The head of the 1 ← 0 band of ⁴⁰Ar³⁷Cl⁺

For the ¹Σ⁺ state of ⁴⁰Ar³⁷Cl⁺, let ρ = r/(2.051 Å) > 0 be the scaled bond length and z = 1 − 1/ρ. At rotational quantum number J, in cm⁻¹,

H_J = 0.2087(−d²/dρ² + J(J + 1)/ρ²) + V, V = 240000z² − 327000z³ − 262000z⁴ − 1107000z⁵ + 12000000z⁶.

The constant B = 0.2087 belongs to the reduced mass 19.203 u. V was fitted to CCSD(T)/def2-TZVPP energies from 1.84 to 2.43 Å (rms error 2 cm⁻¹ about its unrounded minimum) and made to keep a single well outside that range; the rounded numbers define H_J.

Its eigenvalues are E(v, J), v = 0, 1, …. The R branch has lines R(J) = E(1, J + 1) − E(0, J). Find a J at which they stop rising and turn back, and prove it. All claims are about this model, not about experiment.

Bounds, including derived ones, are rounded outwards (lower ones down, upper ones up). Widths come from the rounded bounds, not all of which are printed.

An uncertified grid solution has rotational constants B₀ = 0.208005 and B₁ = 0.206602. With m = J + 1 the lines are then near 442.55 + 0.414607m − 0.001403m², highest at J ≈ 146.8. The centrifugal term −4Dm³, with D = 0.2087²/240000 = 1.81×10⁻⁷, moves this to 132.9, and the grid's own lines peak at J = 128. A proof needs opposite signs for

R(128) − R(127) = E(1, 129) − E(1, 128) − E(0, 128) + E(0, 127),
R(129) − R(128) = E(1, 130) − E(1, 129) − E(0, 129) + E(0, 128).

Upper bounds alone decide neither. Sharp lower bounds up to v = 1 need a rough one on v = 2. Sturm's theorem gives V ≥ 165000(z + 0.004)² − 9 on z < 1. This Kratzer potential has the exact levels 165000·1.004²·(1 − g/n²) − 9, with g = 165000/0.2087 = 790608.529 and n = v + ½ + √(g + (J + ½)²). Hence E(2, 127) ≥ 4245.3 (n = 900.756522), E(2, 128) ≥ 4296.6 (n = 900.899009), E(2, 129) ≥ 4348.2 (n = 901.042586) and E(2, 130) ≥ 4400.2 (n = 901.187253).

At J = 129, the 2 functions ρ^(1039.6 + k) exp(−1020ρ), k = 0, 1, have Ritz values θ = 3659.88, 4078.62, rounded up. The residuals (H − θᵢ)φᵢ of the Ritz vectors have the Gram matrix

G ≈ [73.95, −19.47; −19.47, 286.6].

The distances to 4348.2 are d = 688.3, 269.6. Lehmann's lower bounds are the eigenvalues of the matrix form of Temple's formula,

θᵢδᵢⱼ − Gᵢⱼ/√(dᵢdⱼ) ≈ [3659.77, 0.05; 0.05, 4077.56],

namely E(0, 129) ≥ 3659.76 and E(1, 129) ≥ 4077.55.

The table's first two rows take their upper bounds from ρ^1039.6 to ρ^1040.6, times exp(−1020ρ), and each later row adds one power at either end. Widths of enclosures are relative to 2B = 0.4174, the spacing of lines near the band's origin. Bounds that are not printed are kept to 7 decimals. Lehmann's times leave out optimizing the Kratzer potential and the exponents.

lower bounds | width of E(0, 129) | width of E(1, 129) | R(128) − R(127) | R(129) − R(128) | time
Kratzer | 7920% | 21700% | [−124, 124] | [−124, 124] | 200 ms
Lehmann, 2 functions | 29% | 256% | [−1.3, 1.2] | [−1.2, 1.3] | 20 ms
Lehmann, 4 functions | 0.17% | 251% | [−1.1, 1.1] | [−1.1, 1.1] | 20 ms
Lehmann, 6 functions | 0.018% | 0.31% | [0.0017, 0.0045] | [−0.0021, 0.0008] | 30 ms
Lehmann, 8 functions | 2.4×10⁻⁵% | 0.011% | [0.003048, 0.003134] | [−0.00072, −0.00061] | 30 ms
Lehmann, 10 functions | 2.4×10⁻⁵% | 0.00026% | [0.0030932, 0.0030955] | [−0.0006627, −0.0006602] | 40 ms

Both signs are first decided with 8 functions. The last row gives

J | E(0, J) | E(1, J + 1) | R(J)
127 | [3556.0227002, 3556.0227003] | [4026.6802159, 4026.6802169] | [470.6575156, 470.6575167]
128 | [3607.7291091, 3607.7291092] | [4078.3897191, 4078.3897202] | [470.6606099, 470.6606111]
129 | [3659.8148250, 3659.8148251] | [4130.4747735, 4130.4747747] | [470.6599484, 470.6599497]

So the R branch of ⁴⁰Ar³⁷Cl⁺ turns back at J = 128, about 28.1 cm⁻¹ above the band's origin. The rigid estimate 146.8 is 19 lines too late, and the corrected one, 132.9, is 5 lines too late.

Gaps and ratios use the printed bounds unless stated. Intermediate decimals and uncertified values are each rounded from full precision.